Magnetization curves of an Ising model on the stretched diamond lattice, with J₁, J₂, J₃ and J₄

The infinite stretched diamond lattice has sites (0,0,0), (1,1,1), repeated with periods (2,2,0), (2,−2,0) and (2,0,2), with metric R² = x² + y² + 3z². Each site has a spin σ = ±1, and H = Σ J σᵢσⱼ, counting each pair once, with couplings labelled by symmetry class.

class | R² | example | pairs per site
1 | 5 | (0,0,0) to (1,1,1) | 2
2 | 8 | (0,0,0) to (2,2,0) | 2
3 | 13 | (0,0,0) to (−3,1,1) | 4
4 | 16 | (0,0,0) to (2,0,2), Δz = ±2 | 4

Bound the least energy per site E₀ at each magnetization M from 0 to 1, for (J₁, J₂, J₃, J₄) = (20, 17, 2, 2), (10, 5, 4, 1) and (3, 1, 1, 3).

With spatial averages M = ⟨σ⟩ and C = ⟨σᵢσⱼ⟩, the energy per site is E = 2J₁C₁ + 2J₂C₂ + 4J₃C₃ + 4J₄C₄. An inequality that holds in every state of a small cluster can be averaged over all the cluster's symmetry images. That makes it a linear constraint on these moments in any configuration, periodic or not. Below, a, b, c, … are the values on a cluster's sites, in order, and brackets give the classes of their pairs. Coexisting domains of two structures attain the chord between their points (M, E). Kanamori's method proves a chord to be E₀ by writing E minus the chord as a sum of nonnegative terms.

For (20, 17, 2, 2), E = 40C₁ + 34C₂ + 8C₃ + 8C₄. A search of periodic cells suggests these structures, with moments (M, C₁, C₂, C₃, C₄):
I: σ = −1 only where y ≡ 0, 3 mod 4 (4-site cell); (0, 0, −1, 0, 0); E = −34
II: σ = −1 only where 2x + z ≡ 0, 2 mod 5 (10-site cell); (1/5, −1/5, −3/5, 1/5, 0); E = −134/5
III: σ = −1 only where y ≡ 0 mod 3 (6-site cell); (1/3, −1/3, −1/3, 1/3, 1/3); E = −58/3
IV: σ = −1 only where y ≡ 1 mod 4 (4-site cell); (1/2, 0, 0, 0, 1/2); E = 4
V: σ = −1 only where 3x + z ≡ 0 mod 12 (12-site cell); (2/3, 1/3, 1/3, 1/3, 1/3); E = 30
VI: σ = +1 everywhere; (1, 1, 1, 1, 1); E = 90

On the pair a (0,0,0), b (2,2,0) [in class 2], L₁ = ⟨(1−a)(1−b)⟩ = 1 − 2M + C₂ ≥ 0.
On the triangle a (0,0,0), b (2,2,0), c (1,1,1) [ac, bc in class 1; ab in 2], ⟨(a+b+c)²⟩ = 3 + 4C₁ + 2C₂ ≥ 1, as the sum is odd, so L₂ = 1 + 2C₁ + C₂ ≥ 0.
On the tetrahedron a (0,0,0), b (−2,2,0), c (−2,0,2), d (0,2,2) [ab, cd in 2; ac, ad, bc, bd in 4], ⟨(a+b+c+d−1)²⟩ = 5 − 8M + 4C₂ + 8C₄ ≥ 1, so L₃ = 1 − 2M + C₂ + 2C₄ ≥ 0.
On the tetrahedron a (0,0,0), b (2,2,0), c (3,−1,1), d (1,1,1) [ad, bd in 1; ab, cd in 2; ac, bc in 3], ⟨(a+b+c+d−1)²⟩ = 5 − 8M + 4C₁ + 4C₂ + 4C₃ ≥ 1, so L₄ = 1 − 2M + C₁ + C₂ + C₃ ≥ 0.
Chord I–II is exact, as E − (36M − 34) = 6L₁ + 16L₂ + 4L₃ + 8L₄ ≥ 0.
On the tetrahedron a (0,0,0), b (2,2,0), c (1,1,1), d (2,0,2) [ac, bc, cd in 1; ab in 2; ad, bd in 4], ⟨(a+b+c+d−1)²⟩ = 5 − 8M + 6C₁ + 2C₂ + 4C₄ ≥ 1, so L₅ = 2 − 4M + 3C₁ + C₂ + 2C₄ ≥ 0.
Chord II–III is exact, as E − (56M − 38) = 12L₁ + 10L₂ + 8L₄ + 4L₅ ≥ 0.
On (0,0,0), (1,1,1) [in class 1], L₆ = ⟨(1−a)(1−b)⟩ = 1 − 2M + C₁ ≥ 0.
On a (0,0,0), b (−1,−1,1), c (1,1,1), d (2,0,2), e (0,2,2) [ab, ac, cd, ce in 1; bc, de in 2; bd, be in 3; ad, ae in 4], ⟨(a+b+c+d+e−2)²⟩ = 9 − 20M + 8C₁ + 4C₂ + 4C₃ + 4C₄ ≥ 1, so L₇ = 2 − 5M + 2C₁ + C₂ + C₃ + C₄ ≥ 0.
Chord III–IV is exact, as E − (140M − 66) = 26L₁ + 24L₆ + 8L₇ ≥ 0.
On a (0,0,0), b (−2,2,0), c (−1,−1,1), d (1,1,1), e (−2,0,2), f (0,2,2) [ac, ad, ce, df in 1; ab, cd, ef in 2; bc, bd, cf, de in 3; ae, af, be, bf in 4], ⟨(a+b+c+d+e+f−3)²⟩ = 15 − 36M + 8C₁ + 6C₂ + 8C₃ + 8C₄ ≥ 1, so L₈ = 7 − 18M + 4C₁ + 3C₂ + 4C₃ + 4C₄ ≥ 0.
Chord IV–V is exact, as E − (156M − 74) = 28L₁ + 32L₆ + 2L₈ ≥ 0.
On (0,0,0), (2,0,2) [in class 4], L₉ = ⟨(1−a)(1−b)⟩ = 1 − 2M + C₄ ≥ 0.
On (0,0,0), (−3,1,1) [in class 3], L₁₀ = ⟨(1−a)(1−b)⟩ = 1 − 2M + C₃ ≥ 0.
Chord V–VI is exact, as E − (180M − 90) = 34L₁ + 40L₆ + 8L₉ + 8L₁₀ ≥ 0.

So in a field, with energy E − hM, M = 0 for 0 < h < 36, M = 1/5 for 36 < h < 56, M = 1/3 for 56 < h < 140, M = 1/2 for 140 < h < 156, M = 2/3 for 156 < h < 180 and M = 1 for h > 180. A linear program at fixed M also bounds E₀, starting from the range that the one-site moment leaves each term alone (Fréchet's inequalities). The table gives its bound at the M of I, II, III, IV and V as larger clusters are admitted, and the worst gap there, relative to the 34 by which I beats a random arrangement with the same M, which has E = 0.

M | 0 | 1/5 | 1/3 | 1/2 | 2/3 | gap
each term alone (Fréchet) | −90 | −54 | −30 | 0 | 30 | 165%
plus L on ≤ 3 sites | −50 | −38 | −30 | 0 | 30 | 47%
plus L on ≤ 4 sites | −34 | −134/5 | −58/3 | 0 | 30 | 12%
plus L on ≤ 5 sites | −34 | −134/5 | −58/3 | 4 | 30 | 0
plus L on ≤ 6 sites | −34 | −134/5 | −58/3 | 4 | 30 | 0

For (10, 5, 4, 1), E = 20C₁ + 10C₂ + 16C₃ + 4C₄. The candidates are:
VII: σ = −1 only where x ≡ 0 mod 2 (2-site cell); (0, −1, 1, −1, 1); E = −22
VIII: σ = −1 only where 2x + z ≡ 1, 3, 5 mod 8 (8-site cell); (1/4, −1/2, 1/2, −1/2, 1/2); E = −11
IV: M = 1/2, E = 2
V: M = 2/3, E = 50/3
VI: M = 1, E = 50

On the tetrahedron a (−1,1,−1), b (0,0,0), c (2,2,0), d (1,1,1) [ab, bd, cd in 1; bc in 2; ac in 3; ad in 4], ⟨(a+b+c+d−1)²⟩ = 5 − 8M + 6C₁ + 2C₂ + 2C₃ + 2C₄ ≥ 1, so L₁₁ = 2 − 4M + 3C₁ + C₂ + C₃ + C₄ ≥ 0.
Chord VII–VIII is exact, as E − (44M − 22) = 6L₄ + 2L₆ + 6L₁₀ + 4L₁₁ ≥ 0.
On a (0,0,0), b (−2,2,0), c (−1,−1,1), d (1,1,1), e (−2,0,2), f (0,2,2), add these lines, whose means follow the arrows:
  −3(a + b + e + f) − 5(c + d) → −22M
  2(ac + ad + ce + df) → 8C₁
  3cd + ab + ef → 5C₂
  2(bc + bd + cf + de) → 8C₃
  ae + af + be + bf → 4C₄
Over 2⁶ states the least sum is −9, so L₁₂ = 9 − 22M + 8C₁ + 5C₂ + 8C₃ + 4C₄ ≥ 0.
Chord VIII–IV is exact, as E − (52M − 24) = 5L₄ + 7L₆ + 3L₁₀ + L₁₂ ≥ 0.
Chord IV–V is exact, as E − (88M − 42) = 7L₁ + 16L₆ + L₈ + 12L₁₀ ≥ 0.
Chord V–VI is exact, as E − (100M − 50) = 10L₁ + 20L₆ + 4L₉ + 16L₁₀ ≥ 0.
So M = 0 for 0 < h < 44, M = 1/4 for 44 < h < 52, M = 1/2 for 52 < h < 88, M = 2/3 for 88 < h < 100 and M = 1 for h > 100. At M = 0 the linear program's bound, with Fréchet's inequalities always kept, drops from −22 to −70/3 without L₄ and −24 without L₁₁. No other single L matters there.

For (3, 1, 1, 3), E = 6C₁ + 2C₂ + 4C₃ + 12C₄. The candidates are:
IX: σ = −1 only where z ≡ 0, 1 mod 4 (4-site cell); (0, 0, 1, 0, −1); E = −10
X: σ = −1 only where z ≡ 0 mod 3 (6-site cell); (1/3, −1/3, 1, −1/3, −1/3); E = −16/3
V: M = 2/3, E = 8
VI: M = 1, E = 24

On (0,0,0), (1,1,1), (2,0,2) [ab, bc in 1; ac in 4], (a+b+c)² ≥ 1 gives L₁₃ = 1 + 2C₁ + C₄ ≥ 0.
On a (2,0,−2), b (1,−1,−1), c (3,1,−1), d (2,−2,0), e (0,0,0), f (4,0,0), g (2,2,0), k (3,−1,1), l (1,1,1), m (2,0,2), add:
  −2(b + c + d + e + f + g + k + l) − 4(a + m) → −24M
  2(ab + ac + km + lm) → 8C₁
  de + df + eg + fg → 4C₂
  bf + bg + cd + ce + dl + ek + fl + gk → 8C₃
  2(ad + ae + af + ag + dm + em + fm + gm) + bk + bl + ck + cl → 20C₄
Over 2¹⁰ states the least sum is −16, so L₁₄ = 4 − 6M + 2C₁ + C₂ + 2C₃ + 5C₄ ≥ 0.
Chord IX–X is exact, as E − (14M − 10) = L₉ + L₁₃ + 2L₁₄ ≥ 0.
Chord X–V is exact, as E − (40M − 56/3) = (10/3)L₆ + (2/3)L₈ + (28/3)L₉ + (4/3)L₁₀ ≥ 0.
Chord V–VI is exact, as E − (48M − 24) = 2L₁ + 6L₆ + 12L₉ + 4L₁₀ ≥ 0.
So M = 0 for 0 < h < 14, M = 1/3 for 14 < h < 40, M = 2/3 for 40 < h < 48 and M = 1 for h > 48. At M = 0 the linear program's bound drops from −10 to −32/3 without L₁₃ and −14 without L₁₄. No other single L matters there.

The searches whose results were kept took 0.5 s, with candidate clusters and inequalities already listed.